Bounds on the lowest ²Σ⁺ and ⁴Σ⁺ levels of He₂H₃⁴⁺ (line, R = 1.5 bohr)

Three electrons move in the continuum around fixed nuclei: He(1), He(2), H(1), H(2) and H(3) lie on a line in that order, with spacing R, where R = 1.5. In atomic units Ĥ = h₁ + h₂ + h₃ + 1/r₁₂ + 1/r₁₃ + 1/r₂₃, with h = −∇²/2 − 2/r_He(1) − 2/r_He(2) − 1/r_H(1) − 1/r_H(2) − 1/r_H(3). Energies omit the nuclear repulsion, 2·1/1.5 + 2/1.5 + 4/1.5 + 1/3 + 2·2/3 + 2·2/4.5 + 2/6 ≈ 8.222. The point group is C∞v, of whose rotations about the z axis only multiples of 45° are used to sort the states. In each of the sectors ²Σ⁺ (totally symmetric) and ⁴Σ⁺, the levels are E₀ ≤ E₁ ≤ …, with each multiplet counted once. Enclose E₀.

Bounds are rounded outwards (lower ones and ρ down, upper ones up). Percentage gaps come from the printed numbers.

The simplest bound unites the centres. With the hydrogen-like g_A = −∇²/2 − 7/r_A, h = (2/7)g_He(1) + (2/7)g_He(2) + (1/7)g_H(1) + (1/7)g_H(2) + (1/7)g_H(3), so dropping the repulsion and filling each g's shells gives at least −55.125 for doublets (1s² 2s) and −36.75 for quartets (1s 2s 2p). The states of h below −1.35 are counted by the eigenvalues above 1 of its Birman–Schwinger kernel. Expanding that in 1425 Sturmians, with a bound on the rest, shows that eigenvalue number 19 is at most 0.988, so there are only 18: 8×σ + 4×π + δ. Gaussian orbitals |i⟩ approximate those, and 4×σ + 2×π more allow for correlation. Bounds on their residuals prove h ≥ Σ eᵢ|i⟩⟨i| − 1.35(1 − P), where P projects on all 26. These are the main ones used below, with their radius about the centre of charge, their mean inverse distance from each kind of centre (which shows where they sit) and their e:

orbital | √⟨r²⟩ | ⟨1/r_He(1)⟩ | ⟨1/r_He(2)⟩ | ⟨1/r_H(1)⟩ | ⟨1/r_H(2)⟩ | ⟨1/r_H(3)⟩ | e
1σ | 1.50 | 0.98 | 1.77 | 0.60 | 0.31 | 0.21 | −4.667
2σ | 2.12 | 1.67 | 0.98 | 0.55 | 0.29 | 0.20 | −3.797
3σ | 1.79 | 0.42 | 0.66 | 1.09 | 0.87 | 0.42 | −3.086
4σ | 2.65 | 0.32 | 0.50 | 0.71 | 0.92 | 0.76 | −2.475
1π | 2.0 | 0.56 | 0.73 | 0.51 | 0.32 | 0.22 | −2.475
5σ | 2.6 | 0.51 | 0.59 | 0.46 | 0.30 | 0.22 | −2.013
6σ | 3.3 | 0.40 | 0.44 | 0.48 | 0.56 | 0.74 | −1.810
1δ | 2.8 | 0.37 | 0.44 | 0.39 | 0.29 | 0.22 | −1.608

Without repulsion a configuration has its bare energy, the sum of its e. Bazley's projection restores part of the repulsion: by Cauchy–Schwarz, 1/r₁₂ is at least the operator that is (Q r₁₂ Q)⁻¹ on a set Q of orbital pairs and 0 elsewhere. One use of it is to split Ĥ into pairs, as half the sum of hᵢ + hⱼ + 2/rᵢⱼ. Each term is then above −7.336 (³Σ⁺) as a triplet and −7.628 (¹Σ⁺) as a singlet. That gives (3/4)(−7.336 − 7.628) ≥ −11.223 for doublets, which have on average 3/2 pairs of each kind, and (3/2)(−7.336) ≥ −11.004 for quartets, whose three pairs are all triplets. With the three projected repulsions kept together, a state with an electron outside P is only known to lie above the other two electrons' bound plus that electron's −1.35. That is a ceiling on the bounds, at −8.402 − 1.35 = −9.752 for doublets and −7.881 − 1.35 = −9.231 for quartets. With all pairs in Q, the sectors with the lowest bounds are:

sector | lowest configuration | bare | configurations | E₀ ≥
²Σ⁺ | (1σ)² 2σ | −4.667 − 4.667 − 3.797 = −13.131 | 1052 | −10.923
²Π | (1σ)² 1π | −4.667 − 4.667 − 2.475 = −11.809 | 1236 | −9.840
²Δ | (1σ)² 1δ | −4.667 − 4.667 − 1.608 = −10.942 | 649 | ceiling
⁴Σ⁺ | 1σ 2σ 3σ | −4.667 − 3.797 − 3.086 = −11.550 | 415 | −10.215
⁴Π | 1σ 2σ 1π | −4.667 − 3.797 − 2.475 = −10.939 | 564 | −9.363
⁴Δ | 1σ 2σ 1δ | −4.667 − 3.797 − 1.608 = −10.072 | 282 | ceiling
⁴Σ⁻ | 1σ (1π)² | −4.667 − 2.475 − 2.475 = −9.617 | 279 | ceiling

The next bare energies in ²Σ⁺ are (1σ)² 3σ at −12.420, 1σ (2σ)² at −12.261 and (1σ)² 4σ at −11.809. The next bare energies in ⁴Σ⁺ are 1σ 2σ 4σ at −10.939, 1σ 2σ 5σ at −10.477 and 1σ 2σ 6σ at −10.274. With Q limited to pairs of the lowest orbitals (50 s in all), the ceiling and the first two levels' bounds are:

orbitals | ²Σ⁺ ceiling | E₀ ≥ | E₁ ≥ | ⁴Σ⁺ ceiling | E₀ ≥ | E₁ ≥
2 | −9.830 | −11.567 | −11.021 | −9.271 | −11.008 | −10.397
3 | −9.817 | −11.031 | −10.943 | −9.261 | −10.387 | −10.263
4 | −9.808 | −11.020 | −10.728 | −9.255 | −10.257 | −9.919
7 | −9.795 | −11.003 | −10.715 | −9.255 | −10.256 | −9.725
11 | −9.789 | −10.982 | −10.702 | −9.245 | −10.240 | −9.706
18 | −9.784 | −10.974 | −10.692 | −9.243 | −10.236 | −9.701
22 | −9.768 | −10.952 | −10.673 | −9.238 | −10.228 | −9.691
26 | −9.752 | −10.923 | −10.645 | −9.231 | −10.215 | −9.673

For a normalized ψ of K symmetrized correlated Gaussians, λ = ⟨Ĥ⟩ is an upper bound and r = (Ĥ − λ)ψ is the residual. If λ < ρ ≤ E₁, then (Ĥ − E₀)(Ĥ − ρ) ≥ 0, which gives Temple's E₀ ≥ λ − ‖r‖²/(ρ − λ). Even with half its kinetic energy, h is certified to stay above −7.9. So with T the electrons' kinetic energy and any s > 0, Ĥ + c ≥ (T + s)/2 for c = 23.7 + s/2. Dividing the product by Ĥ + c discounts the residual's short wavelengths, and gives the weighted bound E₀ ≥ λ − μ(ρ + c)/(ρ − λ) for a certified μ ≥ 2⟨r|(T + s)⁻¹|r⟩. Both norms are rounded up far enough to cover the rounding of λ.

²Σ⁺ has ρ = −10.645, s = 5 and c = 26.2:

K | λ | ‖r‖² | μ | Temple's bound | weighted bound | seconds
4 | −10.495 | 11.6 | 0.327 | no bound | no bound | 0.3
8 | −10.607 | 8.98 | 0.189 | no bound | no bound | 0.7
16 | −10.711 | 7.59 | 0.140 | −125.8 | −43.707 | 1.5
32 | −10.782 | 5.85 | 0.0714 | −53.5 | −18.889 | 4.5
64 | −10.815 | 3.71 | 0.0273 | −32.7 | −13.313 | 13
128 | −10.826 | 2.07 | 0.00879 | −22.3 | −11.582 | 48
256 | −10.830 | 1.27 | 0.00236 | −17.70 | −11.029 | 240

In the last row ρ − λ = 0.185, so the weighted bound subtracts 0.00236·15.555/0.185 ≤ 0.199.

⁴Σ⁺ has ρ = −9.673, s = 5 and c = 26.2:

K | λ | ‖r‖² | μ | Temple's bound | weighted bound | seconds
4 | −9.939 | 9.05 | 0.234 | −44.0 | −24.478 | 0.4
8 | −10.068 | 7.46 | 0.139 | −29.0 | −15.884 | 0.7
16 | −10.132 | 5.54 | 0.0774 | −22.3 | −12.919 | 1.9
32 | −10.166 | 3.75 | 0.0291 | −17.78 | −11.142 | 5.4
64 | −10.179 | 2.50 | 0.0109 | −15.12 | −10.536 | 17
128 | −10.1837 | 1.36 | 0.00293 | −12.85 | −10.2786 | 63
256 | −10.1848 | 0.709 | 0.000728 | −11.58 | −10.2084 | 240

In the last row ρ − λ = 0.5118, so the weighted bound subtracts 0.000728·16.527/0.5118 ≤ 0.0236.

Here are the lower bounds together. In brackets is each one's gap to the best upper bound, relative to the ionization energy (the ion's ground energy, from a separate trial function, less this level's upper bound: −8.349 + 10.830 = 2.481 for ²Σ⁺) and the mean electron repulsion (1.262 for ⁴Σ⁺).

method | ²Σ⁺ | ⁴Σ⁺
united centres | −55.125 (1785%) | −36.75 (2105%)
bare | −13.131 (93%) | −11.550 (108%)
pairs | −11.223 (16%) | −11.004 (65%)
Bazley, 26 orbitals | −10.923 (3.7%) | −10.215 (2.4%)
Temple | −17.70 (277%) | −11.58 (111%)
weighted | −11.029 (8.0%) | −10.2084 (1.9%)
E₀ ∈ | [−10.923, −10.830] | [−10.2084, −10.1848]

⁴Σ⁺ − ²Σ⁺ is in [0.6216, 0.7382], and the first row whose bound on ⁴Σ⁺ proves that order is "Bazley, 26 orbitals". Adding at least 8.222 for the centres puts ²Σ⁺ above −2.701, at least 2.146 above separated ground-state He + He⁺ + H⁺ + H⁺ + H⁺ (at most −(2 − 5/16)² − 2 ≤ −4.847, by a screened 1s² trial function). Adding at least 8.222 for the centres puts ⁴Σ⁺ above −1.987, at least 2.513 above separated ground-state He⁺ + He⁺ + H + H⁺ + H⁺ (−2 − 2 − 1/2 = −4.5). The lowest doublet is ²Σ⁺, as the same methods give ²Π ≥ −9.840 and at least −9.752 in every other sector. The lowest quartet is ⁴Σ⁺, as the same methods give ⁴Π ≥ −9.363 and at least −9.231 in every other sector. The last trial functions have these means, which are not bounds (Σ runs over the electrons or their pairs, and equivalent centres are averaged):

state | kinetic energy | r₁₂ | Σ1/rᵢⱼ | Σ1/r_He(1) | Σ1/r_He(2) | Σ1/r_H(1) | Σ1/r_H(2) | Σ1/r_H(3)
²Σ⁺ | 4.745 | 2.16 | 1.882 | 3.082 | 3.633 | 2.034 | 1.243 | 0.751
⁴Σ⁺ | 5.428 | 2.98 | 1.262 | 2.961 | 3.153 | 1.953 | 1.696 | 0.998